21 + 2 unequal charges on the sphere S² with the Coulomb repulsion 1/r

23 classical particles lie on the unit sphere in ℝ³: 21 of kind A with charge q = 1 and 2 of kind B with charge q = 6. A pair at chord distance r has the energy qq′ times 1/r. Enclose the lowest total energy E₀.

Bounds are rounded outwards (lower ones down, upper ones up). Unless stated otherwise, gaps come from the printed bounds.

With t = x·y = 1 − r²/2, two unit charges have f(t) = 1/(2 − 2t)^(1/2). The zonal polynomials of S² are P₁ = t, P₂ = (3t² − 1)/2, P₃ = (5t³ − 3t)/2, P₄ = (35t⁴ − 30t² + 3)/8, … By the addition theorem, Σ_ij z_i z_j P_k(t_ij) ≥ 0 for any weights z.

First take z = q. Then any h = Σ c_k P_k ≤ f with c₁, c₂, … ≥ 0 gives E₀ ≥ [1089c₀ − 93h(1)]/2, as Σq = 33 and Σq² = 93. That is the Delsarte–Yudin problem for M = 363/31 ≈ 11.71 equal particles. If their low multipoles vanished, a particle's partners would have Σ t^j = M⟨t^j⟩ − 1, with the uniform average ⟨t^j⟩, that is −1, 2.9032, −1, 1.3419, −1, … The best h of degree m touches f at the nodes t of their Gauss or Radau rule, with weights w, and proves 46.5 Σ w f. The table uses the unrounded t and w.
m | t (w) | f(t) | lower bound
1 | −0.093 (10.71) | 0.6762 | 336.7
2 | −1 (2.59), 0.196 (8.12) | 0.5000, 0.7886 | 357.9
3 | −0.643 (4.98), 0.384 (5.73) | 0.5516, 0.9008 | 367.8
4 | −1 (0.95), −0.457 (4.82), 0.437 (4.94) | 0.5000, 0.5857, 0.9425 | 369.7

A single h touches f at the same t for all pairs, whatever their charges. Instead give pairs of the kinds a and b their own h_ab = c_ab + Σ G_k[a, b] P_k ≤ f. If the matrices G_k are positive semidefinite, each multipole term T_k = ½ Σ_ij q_i q_j G_k[a_i, a_j] P_k(t_ij) is nonnegative, and E is a constant plus Σ_pairs qq′(f − h_ab) + Σ T_k. A certificate of degree 4, checked in interval arithmetic, is
h_AA = 0.85189 + 0.6079 P₁ + 0.3942 P₂ + 0.229 P₃ + 0.0908 P₄
h_AB = 0.81558 + 0.4822 P₁ + 0.2321 P₂ + 0.0828 P₃ + 0.0156 P₄
h_BB = 0.77312 + 0.3826 P₁ + 0.1367 P₂ + 0.03 P₃ + 0.0027 P₄
The G_k pass an exact positivity test, with determinants 6.6×10⁻⁵, 1.7×10⁻⁵, 1.4×10⁻⁵, 1.8×10⁻⁶. The constant is qq′c_ab for each pair, less ½q² Σ_k G_k[a, a] for each particle:
E₀ ≥ 210 × 0.85189 + 252 × 0.81558 + 36 × 0.77312 − 10.5 × 1.3219 − 36 × 0.552 = 378.50343.

Semidefinite programs give the best certificates. The middle columns are the dual optimum's nearest shell with at least 0.05 partners, as t (partners), and are uncertified.
degree | A around A | A around B | B around B | lower bound | seconds
1 | 0.02 (20) | −0.148 (21) | −0.344 (1) | 338.2 | 0.05
2 | 0.349 (15.4) | 0.105 (15.54) | −0.215 (1) | 361.0 | 0.08
4 | 0.665 (8.03) | 0.261 (12.81) | −0.228 (0.37) | 378.53 | 0.1
6 | 0.748 (5.3) | 0.393 (9.43) | −0.588 (0.32) | 382.98 | 0.2
8 | 0.769 (4.51) | 0.432 (8.16) | −0.918 (1) | 383.803 | 0.2
13 | 0.77 (4.46) | 0.433 (8.13) | −0.924 (1) | 383.826 | 0.4
22 | 0.77 (4.46) | 0.434 (8.05) | −0.922 (1) | 383.831 | 0.9

The best of 800 numerical descents (point group C2) has its nearest pairs in these ranges (up to four in a row).
pairs | t (partners) | energy of all such pairs
A around A | 0.83 to 0.66 (4.48), 0.47 to 0.17 (4.86), 0.09 to 0.04 (0.67), −0.04 (0.19) | 176.947
A around B | 0.49 to 0.41 (8), 0.03 (1), −0.05 to −0.17 (6), −0.25 to −0.3 (2) | 188.829
B around B | −0.94 (1) | 18.268
So 383.831 ≤ E₀ ≤ 384.044. Relative to the correlation energy (the 114.0 saved over random positions), the gap is 13% with a single h of degree 4, and with matrices 40% at degree 1, 20% at 2, 4.8% at 4, 0.93% at 6, 0.21% at 8, 0.19% at 13 and 0.19% at 22.

From unrounded values, the last gap comes from f − h on AA pairs (43%), T₆ (8%), f − h on AB pairs (8%), T₅ (6%) and other terms, each no larger (35% in all). In the degree-22 certificate, the top eigenvectors of G₁, G₂, …, times the charges, weight a B 4.41, 3.04, 1.63, 0.29, −0.74, −1.31, −1.4 times as much as an A, against the charge ratio 6.